Temple and Schur bounds for Cu₃Gd as a cubane

Sites 1, 2, 4 are Cu²⁺ (s = 1/2); site 3 is Gd³⁺ (s = 7/2). H = Σ J Sᵢ·Sⱼ over 6 bonds (model values, cm⁻¹):
J = 20 on 1–4, 2–4
J = 15 on 1–2
J = −4 on 1–3, 3–4
J = −3 on 2–3
Bound E(S), the lowest energy of total spin S, and find the ground state's spin.

Bounds are rounded outwards (lower ones down, upper ones up), and the squared elements w and the terms of Schur's sum are rounded up. Errors and differences come from the printed numbers.

With S(…) summing spins, H is H₀ = 15 S₁·S₂ + 20 S(1,2)·S₄ − 4 S(1,2,4)·S₃ plus V = S₂·S₃. If S(1,2) and S(1,2,4) have spins a and b, H₀ has Kambe's levels ε = −2.5 a(a+1) + 12 b(b+1) − 2 S(S+1) + 12.75. Also S₂·S₃ ≥ −(1/2)×(7/2 + 1) = −2.25.

By Weyl, a sector's nth level is at least its nth ε − 2.25; ρ is this bound for n = 2. Its first Kambe state has ⟨H⟩ = η ≥ E, where each bond of V adds J × projection factors × the dot product of the groups it joins. V's squared elements w to other states follow from 6j symbols, and only nonzero ones are listed. Temple gives E ≥ η − Σw/(ρ − η) if η < ρ. The Schur complement gives E ≥ L if L < ρ and Σ w/(ε − 2.25 − L) ≤ η − L.

S = 4, 3 multiplets: (a, b) = (1, 1/2) at ε = −23.25, (0, 1/2) at −18.25, (1, 3/2) at 12.75.
  η = −23.25 + 1×(2/3)×(7/4) = −265/12, between −22.0834 and −22.0833, and ρ = −20.5.
  To (0, 1/2) at −18.25: w < 1.021
  To (1, 3/2) at 12.75: w < 0.9723
  Temple: E ≥ −22.0834 − 1.9933/1.5833 ≥ −23.343.
  Schur: L = −22.6 works, as 1.021/2.1 + 0.9723/33.1 ≤ 0.4862 + 0.0294 = 0.5156 ≤ 0.5166.

S = 3, 3 multiplets: (a, b) = (1, 1/2) at ε = −7.25, (0, 1/2) at −2.25, (1, 3/2) at 28.75.
  η = −7.25 + 1×(2/3)×(−9/4) = −8.75, and ρ = −4.5.
  To (0, 1/2) at −2.25: w = 27/16 = 1.6875
  To (1, 3/2) at 28.75: w = 3/4 = 0.75
  Temple: E ≥ −8.75 − 2.4375/4.25 ≥ −9.324.
  Schur: L = −9.136 works, as 1.6875/4.636 + 0.75/35.636 ≤ 0.364 + 0.0211 = 0.3851 ≤ 0.386.

S = 5, 1 multiplet: (a, b) = (1, 3/2) at ε = −7.25.
  η = −7.25 + 1×(1/3)×(21/4) = −5.5, which is E.

Diagonalization certifies −22.3872 ≤ E(4) ≤ −22.3871. Errors from that upper end, relative to η − E ≈ −22.0833 + 22.3871 = 0.3038, with Schur and Ritz keeping the lowest Kambe states exactly:
  Weyl: ≥ −25.5 (1025%)
  Temple: ≥ −23.343 (315%)
  1 state: ≥ −22.6 (70%), ≤ −22.0833 (100%)
  2 states: ≥ −22.3910 (1.3%), ≤ −22.333 (18%)
Second-order perturbation theory, −22.0833 − 1.021/5 − 0.9723/36 ≈ −22.315, is too high by 24% of η − E.

For other spins Weyl gives E(2) ≥ 38.5 from (1, 3/2). So S = 4 is lowest, by between −9.136 + 22.3871 = 13.2511 and −8.75 + 22.3872 = 13.6372 cm⁻¹.